Anticommutation bounds for Ising bonds with mixed axes in a field on a trivalent cage of 2 triangles, 6 pentagons and 2 hexagons

With Pauli matrices X, Y, Z on 16 sites, H is the sum of
−XᵢXⱼ on i–j = 1–2, 1–7, 2–3, 4–5, 4–10, 5–6, 6–7, 7–8, 8–9, 10–11, 11–12, 11–16, 12–13, 14–15, 14–16
−ZᵢZⱼ on i–j = 1–3, 2–9, 3–4, 5–15, 6–13, 8–12, 9–10, 13–14, 15–16
−Zᵢ on every site
Bound its lowest eigenvalue E₀.

Bounds, including those on the stars' eigenvalues, are rounded outwards (lower ones down, upper ones up). Percentages come from the printed bounds.

The 40 terms alone give E₀ ≥ −40×1 = −40. If strings P anticommute in pairs, (Σ cP)² = Σ c². Split H into such groups, and add up their minima:
  −X₁X₂ − Z₂ ≥ −√2
  −X₁X₇ − Z₁ ≥ −√2
  −X₂X₃ − Z₃ ≥ −√2
  −X₄X₅ − Z₅ ≥ −√2
  −X₄X₁₀ − Z₁₀ ≥ −√2
  −X₅X₆ − Z₆ ≥ −√2
  −X₆X₇ − Z₇ ≥ −√2
  −X₇X₈ − Z₈ ≥ −√2
  −X₈X₉ − Z₉ ≥ −√2
  −X₁₀X₁₁ − Z₁₁ ≥ −√2
  −X₁₁X₁₂ − Z₁₂ ≥ −√2
  −X₁₁X₁₆ − Z₁₆ ≥ −√2
  −X₁₂X₁₃ − Z₁₃ ≥ −√2
  −X₁₄X₁₅ − Z₁₅ ≥ −√2
  −X₁₄X₁₆ − Z₁₃Z₁₄ ≥ −√2
  the 10 terms left, one by one, ≥ −10
So E₀ ≥ −15×√2 − 10×1 ≥ −31.214.

Halving some terms between two groups does better:
  −0.5X₁X₂ − Z₁ ≥ −√1.25
  −0.5X₁X₂ − Z₂ ≥ −√1.25
  −0.5X₁X₇ − Z₁Z₃ ≥ −√1.25
  −0.5X₁X₇ − Z₇ ≥ −√1.25
  −0.5X₂X₃ − Z₂Z₉ ≥ −√1.25
  −0.5X₂X₃ − Z₃ ≥ −√1.25
  −X₄X₅ − Z₅Z₁₅ ≥ −√2
  −0.5X₄X₁₀ − Z₃Z₄ ≥ −√1.25
  −0.5X₄X₁₀ − Z₄ ≥ −√1.25
  −0.5X₅X₆ − Z₅ ≥ −√1.25
  −0.5X₅X₆ − Z₆ ≥ −√1.25
  −X₆X₇ − Z₆Z₁₃ ≥ −√2
  −X₇X₈ − Z₈ ≥ −√2
  −0.5X₈X₉ − Z₉Z₁₀ ≥ −√1.25
  −0.5X₈X₉ − Z₉ ≥ −√1.25
  −X₁₀X₁₁ − Z₁₀ ≥ −√2
  −0.5X₁₁X₁₂ − Z₁₁ ≥ −√1.25
  −0.5X₁₁X₁₂ − Z₁₂ ≥ −√1.25
  −0.5X₁₁X₁₆ − Z₁₅Z₁₆ ≥ −√1.25
  −0.5X₁₁X₁₆ − Z₁₆ ≥ −√1.25
  −0.5X₁₂X₁₃ − Z₈Z₁₂ ≥ −√1.25
  −0.5X₁₂X₁₃ − Z₁₃ ≥ −√1.25
  −X₁₄X₁₅ − Z₁₅ ≥ −√2
  −0.5X₁₄X₁₆ − Z₁₃Z₁₄ ≥ −√1.25
  −0.5X₁₄X₁₆ − Z₁₄ ≥ −√1.25
So E₀ ≥ −20×√1.25 − 5×√2 ≥ −29.432.

Or split H into stars, each with the field on a site and half of each of its bonds. Their lowest eigenvalues are at least −1.803 for {1,2,4…8,10,11,12,14,16} and −2.062 for {3,9,13,15}, so E₀ ≥ −29.884.

From above, take a stabilizer state with Z₁ = Z₂ = Z₃ = Z₄ = Z₅ = Z₆ = Z₇ = Z₈ = Z₉ = Z₁₀ = Z₁₁ = Z₁₂ = Z₁₃ = Z₁₄ = Z₁₅ = Z₁₆ = +1. Then Z₁Z₃ = Z₁·Z₃ = +1, Z₂Z₉ = Z₂·Z₉ = +1, Z₃Z₄ = Z₃·Z₄ = +1, Z₅Z₁₅ = Z₅·Z₁₅ = +1, Z₆Z₁₃ = Z₆·Z₁₃ = +1, Z₈Z₁₂ = Z₈·Z₁₂ = +1, Z₉Z₁₀ = Z₉·Z₁₀ = +1, Z₁₃Z₁₄ = Z₁₃·Z₁₄ = +1 and Z₁₅Z₁₆ = Z₁₅·Z₁₆ = +1. The other 15 terms average 0, as each anticommutes with one of these (X₁X₂ with Z₁, X₁X₇ with Z₁, X₂X₃ with Z₂, X₄X₅ with Z₄, X₄X₁₀ with Z₄, X₅X₆ with Z₅, X₆X₇ with Z₆, X₇X₈ with Z₇, …). So E₀ ≤ −25×1 = −25.

A Lanczos vector on 65,536 states certifies E₀ ≤ −27.10015. Relative to that upper bound, the groups are 8.6% off, the stars 10% and the stabilizer state 7.7%. A moment bound minimizes ⟨H⟩ requiring only ⟨O†O⟩ ≥ 0, for O in the span of 1 and:
  the 48 single Paulis (200 moments after symmetry): E₀ ≥ −29.492, 8.8% off
  the 40 terms, knowing only which anticommute (Lovász): E₀ ≥ −29.155, 7.6% off
  the terms, with their true products (374 moments): E₀ ≥ −28.513, 5.2% off
  + all strings on a site or bond (3663 moments, 14 s): E₀ ≥ −27.112, 0.044% off
  + products of touching terms (4893 moments, 31 s): E₀ ≥ −27.1064, 0.023% off

Uncertified means of each type of term:
term | Lovász | last relaxation | a ground state
XX | 0.515 | 0.294 | 0.291
ZZ | 0.857 | 0.890 | 0.891
Z | 0.857 | 0.918 | 0.920